Lehmann's bounds on three ¹A₁ levels of BeH₂⁴⁺ (isosceles triangle with apex angle 120°, R = 2 bohr)

Two electrons move in the continuum around fixed nuclei: H(1) and H(2) are each a distance R from Be, at an angle of 120°, where R = 2. In atomic units Ĥ = h₁ + h₂ + 1/r₁₂, with h = −∇²/2 − 1/r_H(1) − 4/r_Be − 1/r_H(2). Energies omit the nuclear repulsion, 2·4/2 + 1/3.464 ≈ 4.289. The point group is C2v, with H(1) at (0, 1.73, −0.67), Be at (0, 0, 0.33) and H(2) at (0, −1.73, −0.67). In the sector ¹A₁ (totally symmetric), the levels are E₀ ≤ E₁ ≤ …, with each multiplet counted once. Enclose the lowest few together.

Energy bounds are rounded outwards (lower ones and ρ down, upper ones up), and certified gaps are rounded up. Heights above E₀ and their percentages come from the printed bounds.

The states of h below −1.37 are counted by the eigenvalues above 1 of its Birman–Schwinger kernel. Expanding that in 1518 Sturmians, with a bound on the rest, shows that eigenvalue number 15 is at most 0.943, so there are only 14: 7×a₁ + 3×b₂ + 3×b₁ + a₂. Gaussian orbitals |i⟩ approximate those, and 4×b₂ + 7×a₁ + 3×b₁ + a₂ more allow for correlation. Bounds on their residuals prove h ≥ Σ eᵢ|i⟩⟨i| − 1.37(1 − P), where P projects on all 29. These are the main ones used below, with their radius about the centre of charge, their mean inverse distance from each kind of centre (which shows where they sit) and their e:

orbital | √⟨r²⟩ | ⟨1/r_H(1)⟩ | ⟨1/r_Be⟩ | e
1a₁ | 0.544 | 0.50 | 4.00 | −9.003
2a₁ | 1.40 | 0.65 | 0.96 | −3.204
3a₁ | 1.6 | 0.43 | 1.04 | −2.822
4a₁ | 2.1 | 0.71 | 0.64 | −2.034
5a₁ | 2.3 | 0.47 | 0.56 | −1.757
6a₁ | 2.6 | 0.38 | 0.52 | −1.600
7a₁ | 3.2 | 0.30 | 0.50 | −1.448

Without repulsion a configuration has its bare energy, the sum of its e. A state with an electron outside P is only known to lie above −9.003 − 1.37 = −10.373, a ceiling on every bound from these orbitals. Bazley's projection restores part of the repulsion: by Cauchy–Schwarz, 1/r₁₂ is at least the operator that is (Q r₁₂ Q)⁻¹ on a set Q of configurations and 0 elsewhere, so that replacement lowers every level.

Alone in Q, a configuration is lifted by 1/⟨r₁₂⟩, which is less than its true ⟨1/r₁₂⟩, while the others stay at their bare energies. The lowest few are:

sector | configuration | bare | ⟨r₁₂⟩ | bare + 1/⟨r₁₂⟩ | ⟨1/r₁₂⟩
¹A₁ | (1a₁)² | −9.003 − 9.003 = −18.006 | 0.5469 | −16.18 | 2.50
¹A₁ | 1a₁ 2a₁ | −9.003 − 3.204 = −12.207 | 1.461 | −11.52 | 0.939
¹A₁ | 1a₁ 3a₁ | −9.003 − 2.822 = −11.825 | 1.333 | −11.07 | 1.03
¹A₁ | 1a₁ 4a₁ | −9.003 − 2.034 = −11.037 | 2.096 | −10.56 | 0.620
¹A₁ | 1a₁ 5a₁ | −9.003 − 1.757 = −10.760 | 2.361 | −10.34 | 0.560
¹A₁ | 1a₁ 6a₁ | −9.003 − 1.600 = −10.603 | 2.460 | −10.20 | 0.508
¹A₁ | 1a₁ 7a₁ | −9.003 − 1.448 = −10.451 | 2.840 | −10.10 | 0.498

That projection supplies a ρ ≤ Eₙ. Take the lowest n Ritz functions ψ of K correlated Gaussians, with upper bounds λ and residuals r = (Ĥ − λ)ψ. If their matrix of (Ĥ − x)(Ĥ − ρ) has k negative eigenvalues, then at least k levels lie between x and ρ, so Eₙ₋ₖ > x. That is Lehmann's bound. Even with half its kinetic energy, h is certified to stay above −18.5. So with T the electrons' kinetic energy and any s > 0, Ĥ + c ≥ (T + s)/2 for c = 37 + s/2. Dividing the product by Ĥ + c gives a weighted bound, in which (ρ + c)μ takes the place of ‖r‖² when x is near λ, for a certified μ ≥ 2⟨r|(T + s)⁻¹|r⟩. For comparison, "one by one" estimates the gap from applying that to single functions from the top down, each taking as its ρ the better of the result for the level above and Bazley's bound on it.

¹A₁ has 14·15/2 (a₁⊗a₁) + 7·8/2 (b₂⊗b₂) + 6·7/2 (b₁⊗b₁) + 2·3/2 (a₂⊗a₂) = 157 configurations. With Q made from the lowest orbitals:

orbitals | size of Q | E₀ ≥ | E₁ ≥ | E₂ ≥ | E₃ ≥
1 | 1 | −16.178 | −12.207 | −11.825 | −11.037
2 | 3 | −16.150 | −11.825 | −11.506 | −11.037
3 | 4 | −16.149 | −11.825 | −11.503 | −11.037
4 | 5 | −16.147 | −11.825 | −11.501 | −11.037
6 | 10 | −16.125 | −11.502 | −11.044 | −11.037
9 | 20 | −16.110 | −11.477 | −11.040 | −10.603
14 | 41 | −16.099 | −11.468 | −11.015 | −10.523
21 | 92 | −16.044 | −11.441 | −10.980 | −10.488
29 | 157 | −15.813 | −11.401 | −10.933 | −10.466

Take n = 3, ρ = −10.466, s = 10 and c = 42. In brackets is each Ritz value's gap to its weighted lower bound, with both rounded outwards:

K | λ₀ | λ₁ | λ₂ | seconds
12 | −15.616 (6.212) | −11.263 (5.005) | −10.755 (4.869) | 0.2
24 | −15.647 (0.163) | −11.356 (1.512) | −10.886 (1.637) | 0.7
48 | −15.656 (0.020) | −11.376 (0.184) | −10.908 (0.487) | 1.9
96 | −15.6573 (0.0022) | −11.379 (0.019) | −10.911 (0.047) | 6.7
192 | −15.65748 (0.00024) | −11.3794 (0.0030) | −10.9118 (0.0079) | 28
384 | −15.657494 (0.000042) | −11.37948 (0.00049) | −10.9118 (0.0012) | 110

At K = 384, the certified gaps compare with the estimates from the matrix's diagonal alone:

level | ‖r‖²/(ρ − λ) | unweighted gap | μ(ρ + c)/(ρ − λ) | weighted gap | one by one
E₀ | 1.73/5.191494 ≈ 0.33 | 0.35 | 6.69×10⁻⁶·31.534/5.191494 ≈ 4.1×10⁻⁵ | 0.000042 | 4.8×10⁻⁵
E₁ | 1.84/0.91348 ≈ 2.0 | 3.7 | 1.39×10⁻⁵·31.534/0.91348 ≈ 0.00048 | 0.00049 | 0.00093
E₂ | 1.83/0.4458 ≈ 4.1 | 2.5 | 1.55×10⁻⁵·31.534/0.4458 ≈ 0.0011 | 0.0012 | 0.0011

level | leading configurations (uncertified) | best enclosure | height above E₀
E₀ | (1a₁)² 98% | [−15.657536, −15.657494] | —
E₁ | 1a₁ 2a₁ 91% | [−11.37997, −11.37948] | [4.277524, 4.278056] (±0.0062%)
E₂ | 1a₁ 3a₁ 90%, 1a₁ 7a₁ 5% | [−10.9130, −10.9118] | [4.744494, 4.745736] (±0.013%)